Cutting a C₂₄H₁₆ non-Kekulé diradical with five hexagons into fragments: lower bounds in the Hubbard model

The molecule is C₂₄H₁₆, with the SMILES [CH2]c1cc2c3c(cc4ccc(-c5ccccc5)cc4c3c1)[CH]C=C2. Its 24 carbons, numbered in that order, have one π orbital each, and the 28 bonds are 1–2–…–17, 18–19–20–21, 22–23–24, 2–21, 4–24, 5–20, 6–22, 8–19, 11–18 and 12–17. The Hamiltonian is H = −t Σ hᵢⱼ + U Σ nᵢ↑nᵢ↓, where hᵢⱼ = Σσ (c†ᵢσ cⱼσ + h.c.) hops along a bond. Here t = 1 and U = 3, so energies are in units of t.

We bound E₀, the lowest energy of this finite lattice model with 24 π electrons, using interacting pieces of at most six atoms.

Bounds are rounded outwards (lower ones down, upper ones up), unless marked “about”. Gaps and percentages come from the printed numbers.

From above, the best determinant found, with Sᶻ = 1, gives −16.233 and a matrix-product state of bond dimension 300 gives E₀ ≤ −18.597, with a hopping energy of −29.1. For a lower bound, put xᵢ = nᵢ − 1 and qᵢ = xᵢ²/2. Since Σxᵢ = 0, the on-site terms equal 3Σqᵢ. If H is cut into pieces, E₀ is at least the sum of their lowest eigenvalues, each taken over all electron numbers N and spins S (Anderson's bound).

Start with the bonds. Each term is shared equally among those of the 28 pieces that contain it. Like pieces share a row.

piece | how many | N, S | energy ≥
−h₁₂ + 3q₁ + q₂ | 1 | 2, 0 | −1.2361
−h₂₃ + q₂ + (3/2)q₃ | 14 | 2, 0 | −1.4704
−h₄₅ + q₄ + q₅ | 6 | 2, 0 | −1.5616
−h₉,₁₀ + (3/2)(q₉ + q₁₀) | 7 | 2, 0 | −1.3861

So E₀ ≥ −1.2361 − 14×1.4704 − 6×1.5616 − 7×1.3861 = −40.8940. The pieces' ground states disagree: ⟨q₂⟩ is 0.138 in {1, 2} but 0.175 in {2, 21} (the symmetry-averaged trial state has 0.161). Moving a little of a term to the piece where it contributes the higher energy raises the sum.

The next table tunes the shares, then adds a free-electron piece that spans the whole graph (its minimum is −Σ|one-electron levels|), and then lets overlapping pieces trade terms Sᵢ·Sⱼ, xᵢxⱼ and longer hops that cancel in the sum. A piece that lies inside a larger one is dropped. A linking piece is a bond that those rings miss, with its neighbours if that makes at most six.

pieces | how many | atoms in each | equal | tuned | free piece | trades | gap/hopping energy | seconds
bonds | 28 | 2 | −40.90 | −40.83 | −28.84 | −28.84 | 35% | 3.9
stars (an atom and its neighbours) | 23 | 3–4 | −24.73 | −22.01 | −22.01 | −21.80 | 11% | 5.6
connected triples | 41 | 3 | −27.42 | −25.57 | −24.15 | −24.09 | 19% | 18
hexagons with linking pieces | 7 | 4–6 | −23.28 | −22.49 | −21.88 | −21.64 | 10% | 19
connected sets of four | 68 | 4 | −27.33 | −21.66 | −21.66 | −20.91 | 7.9% | 97
bonds with all their neighbours | 27 | 4–6 | −24.36 | −21.11 | −21.11 | −20.12 | 5.2% | 91

For the bonds with all their neighbours, the three steps remove 56%, 0% and 17% of the equal shares' gap. The connected sets of four end above the hexagons with linking pieces, although the latter have up to six atoms. Without the free piece, the tuned bonds do worse than simply dropping U, which gives about −32.70.

Here is a whole certificate on the hexagons with linking pieces, with the shares from the column “free piece” rounded. A piece's slack is its mean in the trial state less its bound.

piece | copies | N, S | energy ≥ | slack
−h₁₂ − 0.6(h₂₃ + h₂,₂₁) + 3q₁ + 3.2q₂ | 1 | tie, 3 to 5 electrons | −1.563 | 0.103
−0.4(h₂₃ + h₂,₂₁ + h₄₅) − 0.6(h₃₄ + h₂₀,₂₁) − 0.3h₅,₂₀ − 0.2q₂ + 3(q₃ + q₂₁) + 1.8q₄ + 1.5q₅ + 2q₂₀ | 1 | 6, 0 | −1.695 | 0.587
−0.2h₄₅ − 0.6h₄,₂₄ − 0.3h₅₆ − 0.7h₆,₂₂ − (h₂₂,₂₃ + h₂₃,₂₄) + 1.2q₄ + 0.6q₅ + 1.6q₆ + 3(q₂₂ + q₂₃ + q₂₄) | 1 | 6, 0 | −2.673 | 0.411
−0.3(h₅₆ + h₈,₁₉) − 0.2(h₅,₂₀ + h₁₉,₂₀) − 0.6h₆₇ − 0.7h₇₈ + 0.9q₅ + 1.4q₆ + 3q₇ + 1.3q₈ + q₁₉ + q₂₀ | 1 | 6, 0 | −1.503 | 0.582
−0.7h₈₉ − 0.3h₈,₁₉ − h₉,₁₀ − 0.5(h₁₀,₁₁ + h₁₁,₁₈) − 0.6h₁₈,₁₉ + 1.7q₈ + 3q₉ + 2.8(q₁₀ + q₁₈) + 0.3q₁₁ + 2q₁₉ | 1 | 6, 0 | −2.506 | 0.418
−0.5h₁₀,₁₁ − h₁₁,₁₂ − 0.4h₁₁,₁₈ − 0.6(h₁₂,₁₃ + h₁₂,₁₇) + 0.2(q₁₀ + q₁₃ + q₁₇ + q₁₈) + 2.7q₁₁ + 3.1q₁₂ | 1 | 6, 0 | −2.258 | 0.330
−0.4(h₁₂,₁₃ + h₁₂,₁₇) − (h₁₃,₁₄ + h₁₄,₁₅ + h₁₅,₁₆ + h₁₆,₁₇) − 0.1q₁₂ + 2.8(q₁₃ + q₁₇) + 3(q₁₄ + q₁₅ + q₁₆) | 1 | 6, 0 | −3.582 | 0.098
−0.4(h₃₄ + h₄₅ + h₄,₂₄ + h₅₆ + h₆₇ + h₈,₁₉ + h₁₈,₁₉ + h₂₀,₂₁) − 0.5h₅,₂₀ − 0.3(h₆,₂₂ + h₇₈ + h₈₉) − 0.1h₁₁,₁₈ − 0.8h₁₉,₂₀ | 1 | free | −6.147 | 0.799

So E₀ ≥ −1.563 − 1.695 − 2.673 − 1.503 − 2.506 − 2.258 − 3.582 − 6.147 = −21.927. The slacks add up to 3.328, which is this certificate's gap up to rounding, and 24% of that lies in the free piece. The best entry in the table of all the cuts gives −20.12 ≤ E₀ ≤ −18.597.